The order of the low levels of BH₃⁶⁺ (75° rhombus, R = 1.25 bohr)

Two electrons move in the continuum around fixed nuclei: B, H(1), H(2) and H(3) go round a rhombus of side R, whose angle at B is 75°, where R = 1.25. In atomic units Ĥ = h₁ + h₂ + 1/r₁₂, with h = −∇²/2 − 5/r_B − 1/r_H(1) − 1/r_H(2) − 1/r_H(3). Energies omit the nuclear repulsion, 2·1/1.25 + 2·5/1.25 + 1/1.522 + 5/1.983 ≈ 12.778. The point group is C2v, with B at (0, 0, 0.50), H(1) at (0, 0.76, −0.50), H(2) at (0, 0, −1.49) and H(3) at (0, −0.76, −0.50). Levels are numbered 1¹A₁, 2¹A₁, … in each sector. How much of their order can be proved?

Bounds are rounded outwards (lower ones down, upper ones up). Gaps come from the printed numbers.

The states of h below −1.4 are counted by the eigenvalues above 1 of its Birman–Schwinger kernel. Expanding that in 2024 Sturmians, with a bound on the rest, shows that eigenvalue number 32 is at most 0.979, so there are only 31: 14×a₁ + 7×b₂ + 7×b₁ + 3×a₂. Gaussian orbitals |i⟩ approximate those, and 2×b₂ + 2×b₁ + 4×a₁ more allow for correlation. Bounds on their residuals prove h ≥ Σ eᵢ|i⟩⟨i| − 1.4(1 − P), where P projects on all 39. These are the main ones used below, with their radius about the centre of charge, their mean inverse distance from each kind of centre (which shows where they sit) and their e:

orbital | √⟨r²⟩ | ⟨1/r_B⟩ | ⟨1/r_H(1)⟩ | ⟨1/r_H(2)⟩ | e
1a₁ | 0.598 | 5.00 | 0.81 | 0.51 | −14.617
2a₁ | 0.932 | 1.19 | 1.20 | 0.83 | −6.100
1b₂ | 1.06 | 1.22 | 0.99 | 0.56 | −5.366
1b₁ | 1.08 | 1.30 | 0.75 | 0.52 | −5.053
3a₁ | 1.4 | 1.33 | 0.59 | 0.40 | −4.647
4a₁ | 1.5 | 0.82 | 0.82 | 1.35 | −3.939
2b₂ | 1.4 | 0.86 | 0.97 | 0.66 | −3.628
2b₁ | 1.6 | 0.73 | 0.69 | 0.67 | −3.206
5a₁ | 1.7 | 0.72 | 0.74 | 0.52 | −3.057

Without repulsion a configuration has its bare energy, the sum of its e. A state with an electron outside P is only known to lie above −14.617 − 1.4 = −16.017, a ceiling on every bound from these orbitals. Bazley's projection restores part of the repulsion: by Cauchy–Schwarz, 1/r₁₂ is at least the operator that is (Q r₁₂ Q)⁻¹ on a set Q of configurations and 0 elsewhere, so that replacement lowers every level. Here Q holds all 1521 products, and the true Ĥ in the same space gives upper bounds (50 s). Each gap is relative to the level's distance below the one-electron ion at −14.610.

level | leading configuration (uncertified) | its bare energy | lower | upper | gap
1¹A₁ | (1a₁)² 98% | −14.617 − 14.617 = −29.234 | −26.549 | −26.241 | 2.6%
1³A₁ | 1a₁ 2a₁ 98% | −14.617 − 6.100 = −20.717 | −19.767 | −19.744 | 0.45%
2¹A₁ | 1a₁ 2a₁ 95% | −14.617 − 6.100 = −20.717 | −19.670 | −19.615 | 1.1%
1³B₂ | 1a₁ 1b₂ 97% | −14.617 − 5.366 = −19.983 | −18.955 | −18.925 | 0.70%
1¹B₂ | 1a₁ 1b₂ 95% | −14.617 − 5.366 = −19.983 | −18.883 | −18.831 | 1.2%
1³B₁ | 1a₁ 1b₁ 97% | −14.617 − 5.053 = −19.670 | −18.588 | −18.554 | 0.86%
1¹B₁ | 1a₁ 1b₁ 94% | −14.617 − 5.053 = −19.670 | −18.500 | −18.436 | 1.7%
2³A₁ | 1a₁ 3a₁ 96% | −14.617 − 4.647 = −19.264 | −18.263 | −18.235 | 0.77%
3¹A₁ | 1a₁ 3a₁ 93% | −14.617 − 4.647 = −19.264 | −18.148 | −18.073 | 2.2%
3³A₁ | 1a₁ 4a₁ 94% | −14.617 − 3.939 = −18.556 | −17.861 | −17.833 | 0.87%
4¹A₁ | 1a₁ 4a₁ 90% | −14.617 − 3.939 = −18.556 | −17.807 | −17.755 | 1.7%
2³B₂ | 1a₁ 2b₂ 95% | −14.617 − 3.628 = −18.245 | −17.476 | −17.437 | 1.4%
2¹B₂ | 1a₁ 2b₂ 92% | −14.617 − 3.628 = −18.245 | −17.441 | −17.382 | 2.1%
2³B₁ | 1a₁ 2b₁ 95% | −14.617 − 3.206 = −17.823 | −17.166 | −17.137 | 1.1%
2¹B₁ | 1a₁ 2b₁ 93% | −14.617 − 3.206 = −17.823 | −17.145 | −17.105 | 1.6%
4³A₁ | 1a₁ 5a₁ 89% | −14.617 − 3.057 = −17.674 | −17.039 | −17.014 | 1.0%
5¹A₁ | 1a₁ 5a₁ 93% | −14.617 − 3.057 = −17.674 | −17.024 | −16.989 | 1.5%

The same calculation puts every other level at −16.959 or above, so exactly 9·1 + 8·3 = 33 states lie lower, counting each level's spin and spatial degeneracy. The proved order is 1¹A₁ < 1³A₁ < 2¹A₁ < 1³B₂ < 1¹B₂ < 1³B₁ < 1¹B₁ < 2³A₁ < 3¹A₁ < 3³A₁ < 4¹A₁ < {2³B₂, 2¹B₂} < {2³B₁, 2¹B₁} < {4³A₁, 5¹A₁}, with overlapping enclosures in braces.

Separate Temple–Lehmann bounds with correlated Gaussians narrow 1¹A₁ to [−26.2565497, −26.2565328], 1³A₁ to [−19.746542, −19.746233], 2¹A₁ to [−19.6248, −19.6211], 1³B₂ to [−18.928811, −18.928517], 3¹A₁ to [−18.0945, −18.0875] and 4¹A₁ to [−17.787, −17.765].

Where one configuration makes up at least half of both a triplet and a singlet of the same symmetry, the best of these enclosures test Hund's rule. The means are those of the pure configuration in each spin:

configuration | levels | ⟨r₁₂⟩ | ⟨1/r₁₂⟩ | singlet − triplet | lower level
1a₁ 2a₁ | 1³A₁, 2¹A₁ | 1.17, 1.13 | 1.01, 1.19 | [0.121433, 0.125442] | triplet
1a₁ 1b₂ | 1³B₂, 1¹B₂ | 1.08, 1.03 | 1.11, 1.27 | [0.045517, 0.097811] | triplet
1a₁ 1b₁ | 1³B₁, 1¹B₁ | 1.03, 0.971 | 1.17, 1.35 | [0.054, 0.152] | triplet
1a₁ 3a₁ | 2³A₁, 3¹A₁ | 1.11, 1.08 | 1.07, 1.29 | [0.1405, 0.1755] | triplet
1a₁ 4a₁ | 3³A₁, 4¹A₁ | 1.76, 1.74 | 0.726, 0.817 | [0.046, 0.096] | triplet
1a₁ 2b₂ | 2³B₂, 2¹B₂ | 1.51, 1.50 | 0.816, 0.881 | [−0.004, 0.094] | undecided
1a₁ 2b₁ | 2³B₁, 2¹B₁ | 1.73, 1.72 | 0.702, 0.737 | [−0.008, 0.061] | undecided
1a₁ 5a₁ | 4³A₁, 5¹A₁ | 1.70, 1.70 | 0.689, 0.712 | [−0.010, 0.050] | undecided